Five neutrons in the 0f7/2 shell with a delta force: bounds on the ground state

Five neutrons occupy one j = 7/2 orbit, a finite basis of 8 states, as in the simplest model of ⁴⁵Ca on a ⁴⁰Ca core. In MeV,
H = −2 n₀ − 0.48 n₂ − 0.23 n₄ − 0.12 n₆,
where n_J counts the pairs of angular momentum J = 0, 2, …, 6. The pair energies are those of an attractive contact force, scaled and rounded. Bound E, the lowest of the six levels with any total spin I.

After allowing for any numerical error, bounds are rounded outwards (lower ones down, upper ones up). Gaps and percentages come from the printed numbers.

⟨H⟩ depends only on the mean n_J ≥ 0, so minimizing it under any conditions that every state obeys bounds E from below. There are 5·4/2 = 10 pairs, so E ≥ 10·(−2) = −20. That minimum has n₀ = 10.

The square of the rank-k multipole operator (k = 1, …, 7) can't be negative. Recoupled into pairs, it is G_k = 5 + 2 Σ R_k(J) n_J ≥ 0, with R_k(J) = −8{7/2 7/2 J; 7/2 7/2 k} (a 6j symbol). The three holes form pairs too. In a channel of w = 2J + 1 states, reordering the operators counts h_J = n_J + w(1 − 2·5/8) ≥ 0 of them, so n₀ ≥ 1/4, n₂ ≥ 5/4, n₄ ≥ 9/4 and n₆ ≥ 13/4. With v particles unpaired (the seniority), the quasi-spin Casimir gives n₀ = (5 − v)(5 − v)/16. The levels divide into 1 with v = 1 and 5 with v = 3, so n₀ ≤ 1.

Of these 12 inequalities the minimum violates eight. Each step imposes the violated one that raises the bound most. Only the closest runners-up are named, and bounds come from the unrounded minima.
1. G₇ = 5 − (12870 n₀ + 6006 n₂ + 910 n₄ + 30 n₆)/6435 is −15 there. Imposing G₇ ≥ 0 gives E ≥ −5.868, at n₀ ≈ 2.48 and n₆ ≈ 7.52. In its place, n₀ ≤ 1 would give −6.320, G₁ (which was −15) would give −9.425 and G₃ (which was −15) would give −10.764.
2. Imposing n₀ ≤ 1 gives E ≥ −4.616, at n₀ = 1, n₂ ≈ 2.18 and n₄ ≈ 6.82. In its place, n₂ ≥ 5/4 would give −5.224, G₅ (which was −1.8) would give −5.423 and G₃ (which was −7.7) would give −5.794.
3. G₁ = 5 − (126 n₀ + 102 n₂ + 46 n₄ − 42 n₆)/63 is −5.51 there. Imposing G₁ ≥ 0 gives E ≥ −4.320, at n₀ = 1, n₂ = 165/56, n₄ ≈ 1.62 and n₆ = 195/44. In its place, n₆ ≥ 13/4 would give −4.399.
4. Imposing n₄ ≥ 9/4 gives E ≥ −4.250, at n₀ = 1, n₂ = 41/16, n₄ = 9/4 and n₆ = 67/16. In its place, G₃ (which was −0.43) would give −4.284.
Now all 12 hold, and G₇ is no longer tight. The linear program's multipliers give a certificate, in which no term after the first is negative in this sector. Using Σ n_J = 10,
H = −4.25 + 1.46 (1 − n₀) + 0.1575 G₁ + 0.11 h₄ ≥ −4.25.
Leaving out one group at a time, the linear program falls to −5.010 without seniority, to −4.588 without the odd-rank G_k and to −4.284 without the hole pairs, and can spare the even-rank G_k.

Trial states in this sector bound E from above. The best vector in 6 determinants (10 ms), with n_J ≈ 1.00, 1.67, 3.00, 4.33, gives E ≤ −4.009. (The state of seniority 1 does as well, to three decimals.) The best vector's excess of 0.241 MeV over −4.250 comes from the certificate's terms (multiplier times value in the unrounded state), led by 0.1575·1.00 for G₁ (65%) and 0.11·0.750 for h₄ (34%). The other 1% is rounding.

For O of the form a†a†a† (T1) or a†a†a (T2), the three-body terms of O†O + OO† ≥ 0 cancel, which leaves 16 matrix conditions on the n_J, of size ≤ 4. Step 4 violates five, above all T2 at rank 1/2. That one implies −18 n₀ + n₂ + 36 n₄ − 17 n₆ ≥ 0, where step 4 has −5.6, and this cut alone gives −4.236. With all 16, a minimum (uncertified) has n_J ≈ 1.00, 2.29, 2.60, 4.11.
conditions | E ≥ | gap | time
sum rules | −20.000 | 1401% | <1 ms
linear program | −4.250 | 21% | 1 ms
+ T1 | −4.250 | 21% | 10 ms
+ T2 | −4.192 | 16% | 30 ms
Gaps to the upper bound are shares of the 1.141 MeV of binding below −2.868, the mean energy of all states. So −4.192 ≤ E ≤ −4.009 MeV, with the lower bound from the T2 row, whose own certificate isn't printed.

For neighbouring particle numbers, the two lower bounds and the upper one are:
neutrons | levels | linear program | + T1, T2 | E ≤
3 | 6 | −2.25 | −2.19 | −2.00
4 | 8 | −4.01 | −4.01 | −4.00
5 | 6 | −4.25 | −4.20 | −4.00
6 | 4 | −6.02 | −6.02 | −6.01
The second difference E(4) + E(6) − 2E(5) is therefore between −2.03 and −1.61 MeV. So E(5) lies above the mean of its neighbours.